A lower bound worked in full for AlH₃⁻ with Al–H1 at 2.8 Å, (3e, 3o)

The model geometry is C3v, with these bond lengths in Å: each Al–H 1.65. Angle: H1–Al–H2 111°. From there Al–H1 is set to 2.8 Å, the pieces moving rigidly. H is the Coulomb Hamiltonian of 3 electrons in the 3 natural orbitals of a ²A′ CASSCF/cc-pVDZ solution, with 7 inner orbitals (5 a′, 2 a″) kept full.

Orbitals (Cs labels; main atomic weights):
1 (a′): σ(Al–H1); H1 1s 66%, Al 3p 23%
2 (a′): on Al; Al 3p 66%, Al 3s 23%
3 (a′): σ*(Al–H1); Al 3p 54%, H1 1s 30%

With E_pq = Σ_σ a†_pσ a_qσ, and leaving out the constant energy of the nuclei and inner orbitals, H = Σ h_pq E_pq + ½ Σ (pq|rs)(E_pq E_rs − δ_qr E_ps). The integrals below, rounded to whole millihartrees (mEh), define this finite model, whose lower bounds say nothing about the continuum. Those not related to them by permutation symmetry are zero.
h₁₁ = −728, h₂₂ = −469, h₃₃ = −455, h₁₂ = 16, h₁₃ = 78, h₂₃ = −68
(11|11) = 415, (22|22) = 333, (33|33) = 376, (11|22) = 206, (11|33) = 376, (22|33) = 228
(12|12) = 22, (13|13) = 114, (23|23) = 23
(11|12) = −40, (11|13) = −97, (11|23) = 54, (12|13) = 39, (12|22) = 32, (12|23) = −9, (12|33) = −28, (13|22) = 23, (13|23) = −28, (13|33) = −71, (22|23) = −12, (23|33) = 42

Enclose its lowest doublet energy E by a trial state and a certificate short enough to check.

Energy bounds are rounded outwards (lower ones down, upper ones up), and floors on eigenvalues and the certificate's constant are rounded down. Gaps come from the printed energies.

The determinant Φ with occupations |210⟩ has E₀ = 2h₁₁ + h₂₂ + (11|11) + 2(11|22) − (12|12) = −1120. These orthogonal functions have its spin:
E₃₁²Φ/2, with coupling to Φ (13|13) = 114, lies −2h₁₁ + 2h₃₃ − (11|11) + (33|33) − 2(11|22) + 2(22|33) + (12|12) − (23|23) = 550 above it
E₂₁E₃₁Φ, with coupling to Φ (12|13) = 39, lies −2h₁₁ + h₂₂ + h₃₃ − (11|11) + (22|22) − 2(11|22) + 2(22|33) + (12|12) − (23|23) = 493 above it
E₃₁E₃₂Φ, with coupling to Φ (13|23) = −28
On Φ and these, H − E₀ has the lower triangle [0; 114, 550; 39, −38, 493; −28, 12, 9, 496]. The coefficients 1, −0.2, −0.09, 0.06 give E ≤ −1120 − 29.9543/1.0517 ≤ −1148.48. Full CI, which is numerically exact, gives E ≤ −1148.722, so the correlation energy E₀ − E is 28.722 mEh.

On 3 electrons, H is a sum over pairs of K = (h + h′)/2 + v, where h and h′ act on the pair's two electrons and v is their repulsion. A doublet has on average 1.5 singlet and 1.5 triplet pairs. Each costs at least K's lowest eigenvalue for its spin (the D condition). The normalized pair 11 has 2×(−728)/2 + 415 = −313.0, and 12 has (−728 − 469)/2 + 206 ± 22. Here are K's blocks, as rounded lower triangles, each with a floor on its eigenvalues that was proved by exact elimination.
Singlet 11, 12, 13, 22, 23, 33: [−313.0; −45.3, −370.5; −82.0, 59.0, −101.5; 22.0, 56.6, −12.7, −136.0; 55.2, 53.0, −48.0, −65.1, −211.0; 114.0, −39.6, −45.3, 23.0, 11.3, −79.0] ≥ −444.7
Triplet 12, 13, 23: [−414.5; −19.0, −329.5; −71.0, 8.0, −257.0] ≥ −443.8
So E ≥ −1.5×444.7 − 1.5×443.8 ≥ −1332.8, a gap of 641% of the correlation energy.

Holes give the Q condition. The full shell has the Fock elements F₁₁ = −728 + 415 + 2×206 − 22 + 2×376 − 114 = 715, F₂₂ = −469 + 333 + 2×206 − 22 + 2×228 − 23 = 687, F₃₃ = −455 + 376 + 2×376 − 114 + 2×228 − 23 = 992, F₁₂ = −20, F₁₃ = −35 and F₂₃ = 31, and the energy tr(h + F) = 742. Its 3 holes have −F for h and the same repulsion, and form 1.5 singlet and 1.5 triplet pairs.
Singlet 11, 12, 13, 22, 23, 33: [−300.0; −42.4, −473.0; −112.4, 77.5, −363.5; 22.0, 59.4, −12.7, −354.0; 55.2, 31.5, −46.0, −38.9, −588.5; 114.0, −39.6, −75.7, 23.0, 37.5, −616.0] ≥ −672.5
Triplet 12, 13, 23: [−517.0; −0.5, −591.5; −49.5, 10.0, −634.5] ≥ −654.0
So E ≥ 742 − 1.5×672.5 − 1.5×654.0 ≥ −1247.8, a gap of 345%.

Subtracting squares first does better. Let γ_pq = ⟨E_pq⟩ and Γ_pq,rs = Σ_στ ⟨a†_pσ a†_qτ a_sτ a_rσ⟩ = Γ_qp,sr = Γ_rs,pq in a real state, so that ⟨H⟩ = Σ h_pq γ_pq + ½ Σ (pr|qs) Γ_pq,rs. ‖B‖² is ⟨B†B⟩ summed over any spin components, and P†_pq = a†_p↑a†_q↓ + a†_q↑a†_p↓ (one term if p = q).
s₁ = ‖P†₁₁ − 0.67P†₁₃ + 0.22P†₃₃ + 0.12P†₂₃‖² = 1.975 − 1.4489γ₁₁ − 0.0144γ₂₂ − 0.5117γ₃₃ + 0.1608γ₁₂ + 1.6348γ₁₃ − 0.0528γ₂₃ + 0.5Γ₁₁,₁₁ + 0.4489Γ₁₃,₁₃ + 0.4489Γ₁₃,₃₁ + 0.0144Γ₂₃,₂₃ + 0.0144Γ₂₃,₃₂ + 0.0242Γ₃₃,₃₃ − 1.34Γ₁₁,₁₃ + 0.24Γ₁₁,₂₃ + 0.22Γ₁₁,₃₃ − 0.1608Γ₁₃,₂₃ − 0.1608Γ₁₃,₃₂ − 0.2948Γ₁₃,₃₃ + 0.0528Γ₂₃,₃₃
s₂ = ‖P†₁₁ − 0.28P†₁₂ + 0.23P†₃₃ + 0.11P†₂₃‖² = 1.2339 − 1.0784γ₁₁ − 0.0905γ₂₂ − 0.065γ₃₃ + 0.56γ₁₂ + 0.0616γ₁₃ − 0.0506γ₂₃ + 0.5Γ₁₁,₁₁ + 0.0784Γ₁₂,₁₂ + 0.0784Γ₁₂,₂₁ + 0.0121Γ₂₃,₂₃ + 0.0121Γ₂₃,₃₂ + 0.02645Γ₃₃,₃₃ − 0.56Γ₁₁,₁₂ + 0.22Γ₁₁,₂₃ + 0.23Γ₁₁,₃₃ − 0.0616Γ₁₂,₂₃ − 0.0616Γ₁₂,₃₂ − 0.1288Γ₁₂,₃₃ + 0.0506Γ₂₃,₃₃
s₃ = ‖P†₁₃ + 0.44P†₁₂ − 0.35P†₁₁ − 0.11P†₃₃‖² = 2.5218 − 1.3161γ₁₁ − 0.1936γ₂₂ − 1.0121γ₃₃ + 0.308γ₁₂ + 0.92γ₁₃ − 0.88γ₂₃ + 0.06125Γ₁₁,₁₁ + 0.1936Γ₁₂,₁₂ + 0.1936Γ₁₂,₂₁ + Γ₁₃,₁₃ + Γ₁₃,₃₁ + 0.00605Γ₃₃,₃₃ − 0.308Γ₁₁,₁₂ − 0.7Γ₁₁,₁₃ + 0.0385Γ₁₁,₃₃ + 0.88Γ₁₂,₁₃ + 0.88Γ₁₂,₃₁ − 0.0968Γ₁₂,₃₃ − 0.22Γ₁₃,₃₃
s₄ = ‖P†₂₂ + 0.33P†₁₁ + 0.27P†₁₂‖² = 1.2547 − 0.1818γ₁₁ − 1.0729γ₂₂ − 0.7182γ₁₂ + 0.05445Γ₁₁,₁₁ + 0.0729Γ₁₂,₁₂ + 0.0729Γ₁₂,₂₁ + 0.5Γ₂₂,₂₂ + 0.1782Γ₁₁,₁₂ + 0.33Γ₁₁,₂₂ + 0.54Γ₁₂,₂₂

In ⟨H⟩ − 124.2s₁ − 159.1s₂ − 76.5s₃ − 55.6s₄, these coefficients change:
constant: −1.975×124.2 − 1.2339×159.1 − 2.5218×76.5 − 1.2547×55.6 ≥ −704.29
γ₁₁: −728 + 1.4489×124.2 + 1.0784×159.1 + 1.3161×76.5 + 0.1818×55.6 ≈ −265.68
γ₂₂: −469 + 0.0144×124.2 + 0.0905×159.1 + 0.1936×76.5 + 1.0729×55.6 ≈ −378.35
γ₃₃: −455 + 0.5117×124.2 + 0.065×159.1 + 1.0121×76.5 ≈ −303.68
γ₁₂: 32 − 0.1608×124.2 − 0.56×159.1 − 0.308×76.5 + 0.7182×55.6 ≈ −60.7
γ₁₃: 156 − 1.6348×124.2 − 0.0616×159.1 − 0.92×76.5 ≈ −127.22
γ₂₃: −136 + 0.0528×124.2 + 0.0506×159.1 + 0.88×76.5 ≈ −54.07
Γ₁₁,₁₁: 207.5 − 0.5×124.2 − 0.5×159.1 − 0.06125×76.5 − 0.05445×55.6 ≈ 58.14
Γ₁₂,₁₂: 206 − 0.0784×159.1 − 0.1936×76.5 − 0.0729×55.6 ≈ 174.66
Γ₁₂,₂₁: 22 − 0.0784×159.1 − 0.1936×76.5 − 0.0729×55.6 ≈ −9.34
Γ₁₃,₁₃: 376 − 0.4489×124.2 − 76.5 ≈ 243.75
Γ₁₃,₃₁: 114 − 0.4489×124.2 − 76.5 ≈ −18.25
Γ₂₂,₂₂: 166.5 − 0.5×55.6 = 138.7
Γ₂₃,₂₃: 228 − 0.0144×124.2 − 0.0121×159.1 ≈ 224.29
Γ₂₃,₃₂: 23 − 0.0144×124.2 − 0.0121×159.1 ≈ 19.29
Γ₃₃,₃₃: 188 − 0.0242×124.2 − 0.02645×159.1 − 0.00605×76.5 ≈ 180.32
Γ₁₁,₁₂: −80 + 0.56×159.1 + 0.308×76.5 − 0.1782×55.6 ≈ 22.75
Γ₁₁,₁₃: −194 + 1.34×124.2 + 0.7×76.5 ≈ 25.98
Γ₁₁,₂₂: 22 − 0.33×55.6 ≈ 3.65
Γ₁₁,₂₃: 78 − 0.24×124.2 − 0.22×159.1 = 13.19
Γ₁₁,₃₃: 114 − 0.22×124.2 − 0.23×159.1 − 0.0385×76.5 ≈ 47.14
Γ₁₂,₁₃: 108 − 0.88×76.5 = 40.68
Γ₁₂,₂₂: 64 − 0.54×55.6 ≈ 33.98
Γ₁₂,₂₃: −18 + 0.0616×159.1 ≈ −8.2
Γ₁₂,₃₁: 78 − 0.88×76.5 = 10.68
Γ₁₂,₃₂: 46 + 0.0616×159.1 ≈ 55.8
Γ₁₂,₃₃: −56 + 0.1288×159.1 + 0.0968×76.5 ≈ −28.1
Γ₁₃,₂₃: −56 + 0.1608×124.2 ≈ −36.03
Γ₁₃,₃₂: −56 + 0.1608×124.2 ≈ −36.03
Γ₁₃,₃₃: −142 + 0.2948×124.2 + 0.22×76.5 ≈ −88.56
Γ₂₃,₃₃: 84 − 0.0528×124.2 − 0.0506×159.1 ≈ 69.39
Sharing each, unrounded, among its equal moments gives new integrals, and a new K.
Singlet 11, 12, 13, 22, 23, 33: [−149.41; −5.37, −156.69; −26.61, 12.16, −59.19; 3.65, 2.56, −12.73, −100.95; 9.33, −8.01, −51.20, −36.09, −97.44; 47.14, −19.87, −107.60, 23.00, 29.95, 56.97] ≥ −160.50
Triplet 12, 13, 23: [−138.02; 1.48, −22.68; −0.19, −15.17, −136.01] ≥ −138.04
So E ≥ −704.29 − 1.5×160.50 − 1.5×138.04 = −1152.10, a gap of 12%, and with the short trial state −1152.10 ≤ E ≤ −1148.48.

What each square buys, with the weights optimized afresh each time:
square | E ≥ with those up to it | E ≥ with all but it
s₁ | −1260.3 | −1236.3
s₂ | −1203.8 | −1182.1
s₃ | −1181.8 | −1193.0
s₄ | −1152.1 | −1181.8

A semidefinite program over all squares of aa, a†a† and a†a (DQG) certifies −1148.749 (a gap of 0.094%, in 0.03 s). Adding T1 and T2′, the sums of two squares of cubic operators whose three-electron terms cancel, gives −1148.723 (exact but for rounding).